6 particles with the Yukawa repulsion exp(−5r)/r in a periodic 3D cell

6 identical classical particles lie in a periodic cell of volume 6, which is a right prism over a 60° rhombus, with c/a = √(8/3). They and their images interact by v(r) = exp(−5r)/r. Enclose e₀, the least value of the energy per particle e.

Bounds, including those on the frustration, are rounded outwards (lower ones down, upper ones up). Gaps come from the printed bounds.

The edges are 1.619, 1.619, 2.644, and the wave exp(2πik·x) with indices (n₁ n₂ n₃) has k² = q/62.898, where q = 32n₁² + 32n₂² + 9n₃² − 32n₁n₂. Take Ewald's split v = s + w with s = ∫ exp(−τr²) exp(−6.25/τ) dτ/√(πτ) over τ > π, and let a hat denote the Fourier transform. Then e = b + ½ Σ s(r) + ½ Σ m ŵ(k). The first sum is over a particle's partners and images, averaged over particles, and the second over k ≠ 0, with m = |Σ exp(2πik·x)|²/36. The constant is b = [ŵ(0) − w(0)]/2 = 0.01278814. Both sums are nonnegative, and a particle's own images give 1.54×10⁻⁵, so e₀ ≥ 0.01280.

A Bravais lattice fits if its reciprocal basis has integer indices with determinant ±6. The best found are:
basis | q | first three r (partners) | ½ Σ s | ½ Σ m ŵ | e, at most
(1 0 2) (0 1 2) (1 1 −2) | 68, 68, 68 | 1.033 (6), 1.285 (6), 1.322 (2) | 0.00641723 | 0.00306896 | 0.02227433
(1 0 1) (0 1 2) (1 2 −1) | 41, 68, 105 | 0.839 (2), 1.033 (2), 1.068 (2) | 0.01353 | 0.00561 | 0.03193
(0 0 2) (1 2 0) (1 −1 −1) | 36, 96, 105 | 0.935 (6), 1.402 (4), 1.55 (4) | 0.01354 | 0.00661 | 0.0330
(0 0 2) (1 2 0) (1 −1 0) | 36, 96, 96 | 0.935 (6), 1.322 (2), 1.619 (18) | 0.0136 | 0.0066 | 0.0330
None of 304 numerical descents beats the first.

Following Delsarte and Yudin, move a function g(x) = Σ g_k cos(2πk·x)/6 from the first sum to the second. Both stay nonnegative if g lies below s summed over images and g_k ≥ −ŵ(k), and the bound rises by [g₀ − g(0)]/2. Linear programs find g, and Taylor bounds on boxes prove the inequality. Gaps are relative to the 0.00949 between b and the upper bound. Unused waves have g_k = 0, so their ½ Σ m ŵ is dropped, which is listed for the best trial on the same scale. The relaxed (dual) optimum can give an unused wave an impossible m ≤ −0.002, and the first with k² < 5.5 is named.
q up to | waves | lower bound | gap | dropped | violated | seconds
9 | 2 | 0.01604 | 66% | 32% | m(1 1 0) = −0.25 | 0.3
41 | 22 | 0.01860 | 39% | 32% | m(0 0 3) = −0.50 | 0.2
68 | 34 | 0.02116 | 12% | 5.5% | m(0 0 3) = −0.50 | 0.08
144 | 98 | 0.0222571 | 0.18% | 0.18% | – | 0.2 (second of two passes)
225 | 160 | 0.02227414 | 0.0020% | under 0.1% | – | 0.1 (second of two passes)
So 0.02227414 ≤ e₀ ≤ 0.02227433. The smallest gaps also reflect the solver's tolerance, which tightens from row to row.

Some waves of the best certificate, with m averaged over those related by symmetry (uncertified; 0 means zero within the solvers' tolerance):
indices | number | q | k | ŵ | ŵ + g_k | m, relaxed | m, trial
(0 0 1) | 2 | 9 | 0.378 | 0.0358 | 0.0422 | 0 | 0
(1 1 0) | 6 | 32 | 0.713 | 0.00771 | 0.00112 | 0 | 0
(0 0 2) | 2 | 36 | 0.757 | 0.00598 | 0.00654 | 0 | 0
(1 1 1) | 12 | 41 | 0.807 | 0.00437 | 2.0×10⁻⁵ | 0 | 0
(1 1 2) | 12 | 68 | 1.040 | 0.000851 | 0 | 0.50 | 0.50
(0 0 3) | 2 | 81 | 1.135 | 0.000397 | 8.9×10⁻⁵ | 0 | 0
(2 1 0) | 6 | 96 | 1.235 | 0.000167 | 0 | 1 | 1
(2 1 1) | 12 | 105 | 1.292 | 9.98×10⁻⁵ | 4.8×10⁻⁶ | 0 | 0
(1 1 3) | 12 | 113 | 1.340 | 6.34×10⁻⁵ | 4.4×10⁻⁶ | 0 | 0

The infinite fcc crystal has e = 0.02062792. This cell provably frustrates it, by between 0.00164 and 0.00165 per particle.